Moment hierarchy for a compass–Heisenberg-type model on a four-coordinated tetragonal net, K = (−1, −1), J = 1

Spins 1/2 with Pauli matrices σ = (X, Y, Z) sit on an infinite four-coordinated tetragonal net. Its 3D cell has eight sites (A1 to A8), and A6(0,0,1) is A6 shifted by (0,0,1) cells. Each cell's 16 bonds form two symmetry classes:
class 1, K₁ = −1: x-bonds A1–A4, A1–A5, A2–A3, A2–A6(0,0,1), A3–A7, A4–A8(0,0,−1), A5–A8, A6–A7 (making chains)
class 2, K₂ = −1: y-bonds A1–A2, A3–A5(0,1,0), A4–A6(1,0,0), A7–A8(−1,1,0); z-bonds A1–A2(0,−1,−1), A3–A5(−1,1,1), A4–A6, A7–A8(−1,0,0) (making chains)
H = Σ K σᵞᵢσᵞⱼ + J Σ σᵢ·σⱼ counts each bond once, with J = 1. Here γ is the bond's own axis. Bound the ground-state energy per site, e.

Bounds and proved ranges are rounded outwards (lower ends down, upper ends up), and a tiny safety margin can shift even round values. Gaps and percentages come from the printed numbers.

Let k₁, k₂ be the means of ⟨σᵞσᵞ⟩ over each class and c₁, c₂ those of ⟨σ·σ⟩ over each class. Then e = −k₁ − k₂ + c₁ + c₂. A symmetry that permutes the bonds' axes permutes X, Y and Z with them, by a rotation that includes time reversal if the permutation is odd. One bond is diagonal in Bell states, with levels −2, 2, 0, 0. Term by term, e ≥ −2 × 2 = −4.0000.

Any state bounds e from above. These repeat a unit along the given cell vectors, perhaps with commuting or disjoint gates on top, so that interval arithmetic can evaluate them on the infinite lattice.
optimized unit | repeated by | e ≤
eight unentangled spins | (1,0,0) (0,1,0) (0,0,1) | −1.5 + 10⁻⁶
eight spins with 16 commuting gates exp(−iθSᶻSᶻ), one a bond, in local axes | (1,0,0) (0,1,0) (0,0,1) | −1.8150
one 16-site cluster | (1,0,0) (0,2,1) (0,0,1) | −1.7105
one 16-site cluster joined by four 4-site gates | (1,1,0) (1,−1,−1) (0,0,1) | −1.8116

The matrix ⟨P†Q⟩ over any list of operators is positive semidefinite in every state. A ground state averaged over symmetries keeps its energy, so entries can be equated under translations and 16 point operations, and many vanish or coincide by spin symmetries and time reversal. Optimizing over the remaining entries, or moments, is a semidefinite program, whose dual certificate is verified in interval arithmetic. The list is centred on A1, with 1 included, and reach is the sum of an operator's sites' distances from the centre, in bonds. For example, with A1, A4, A2, A2(0,−1,−1) as sites 0 to 3, the matrix's real part includes
P \ Q | X₀ | X₁ | X₂ | iZ₀Y₂ | iZ₀Y₃
X₀ | 1 | k₁ | ⟨X₀X₂⟩ | k₂ | ⟨Y₀Y₃⟩
X₁ | k₁ | 1 | ⟨X₁X₂⟩ | 0 | 0
X₂ | ⟨X₀X₂⟩ | ⟨X₁X₂⟩ | 1 | −⟨Y₀Y₃⟩ | 0
iZ₀Y₂ | k₂ | 0 | −⟨Y₀Y₃⟩ | 1 | ⟨Y₂Y₃⟩
iZ₀Y₃ | ⟨Y₀Y₃⟩ | 0 | 0 | ⟨Y₂Y₃⟩ | 1

rung | operators added (how many) | moments | e ≥ | relative gap to −1.8150 | uncertified k₁, k₂, c₁, c₂ | seconds
1 | X, Y, Z to reach 1 (15); H's own bond strings to reach 1 (12) | 15 | −2.2447 | 24% | −0.29, −0.36, −1.46, −1.43 | <0.1
2 | X, Y, Z to reach 2 (51) | 91 | −2.2447 | 24% | −0.29, −0.36, −1.46, −1.43 | <0.1
3 | other Pauli strings on bonds to reach 1 (24) | 91 | −2.0657 | 14% | −0.30, −0.55, −1.39, −1.52 | <0.1
4 | products of spins two steps apart to reach 2 (162) | 734 | −2.0075 | 11% | −0.26, −0.51, −1.32, −1.45 | 0.4
5 | three-spin products to reach 2 (162) | 734 | −1.9996 | 10% | −0.28, −0.50, −1.33, −1.45 | 0.4
6 | H's own bond strings to reach 3 (48); other Pauli strings on bonds to reach 3 (96); three-spin products to reach 3 (486) | 2736 | −1.9429 | 7.0% | −0.22, −0.51, −1.28, −1.40 | 6
Three-spin products live on connected triples.

Starting from rung 5's −1.9996, each group of operators is either dropped or extended by one shell, and the extensions' gains were used to choose rung 6:
operators | e ≥ if dropped | next reach (how many) | moments | e ≥ if extended
X, Y, Z | −1.9996 | 3 (141) | 2828 | −1.9526
H's own bond strings | −1.9996 | 3 (48) | 1612 | −1.9955
other Pauli strings on bonds | −1.9996 | 3 (96) | 1894 | −1.9592
products of spins two steps apart | −2.0573 | not run | – | –
three-spin products | −2.0075 | 3 (486) | 2736 | −1.9430
Dropping products of spins two steps apart costs most, 0.0577 or 31% of that rung's gap. Of the extensions that were run, that of three-spin products gains most, 0.0566 or 31% of that rung's gap. Adding other Pauli strings on bonds gained 0.179 at first, but none of that is lost by dropping them now.

Rung 6 raises the −4.0000 found by hand to −1.9429, with a separate certificate that isn't printed. So −1.9429 ≤ e ≤ −1.8150, which is 0.3150 to 0.4429 below the unentangled state's −1.5. Diagonalizing 16 sites with periods (1,1,0) (1,−1,−1) (0,0,1) gives an uncertified −1.9364. Minimizing and maximizing a mean under rung 5 and e ≤ −1.8150 bounds it too.
symmetry-averaged mean | rung 6, uncertified | best trial state | proved range
k₁ | −0.223 | −0.186 | −0.705 to 0.151
k₂ | −0.512 | −0.533 | −0.672 to −0.004
c₁ | −1.278 | −1.205 | not run
c₂ | −1.400 | −1.330 | −1.844 to −0.624

At other values of J, rung 5 and a state with commuting gates, its repeating unit and angles chosen afresh for each row, give these bounds, beside the rung's uncertified means:
J | e ≥ | e ≤ | relative gap | k₁ | k₂ | c₁ | c₂
0.25 | −1.0412 | −1.0353 | 0.57% | 0.94 | 0.18 | 0.92 | −0.62
0.5 | −1.0001 | −0.9999 | 0.020% | 1.00 | 0.00 | 1.00 | −1.00
0.75 | −1.3194 | −1.1848 | 11% | −0.21 | −0.41 | −1.24 | −1.35
1.25 | −2.6995 | −2.4502 | 10% | −0.31 | −0.51 | −1.37 | −1.45
1.5 | −3.4053 | −3.0872 | 10% | −0.33 | −0.51 | −1.39 | −1.45
2 | −4.8252 | −4.3635 | 11% | −0.36 | −0.51 | −1.41 | −1.44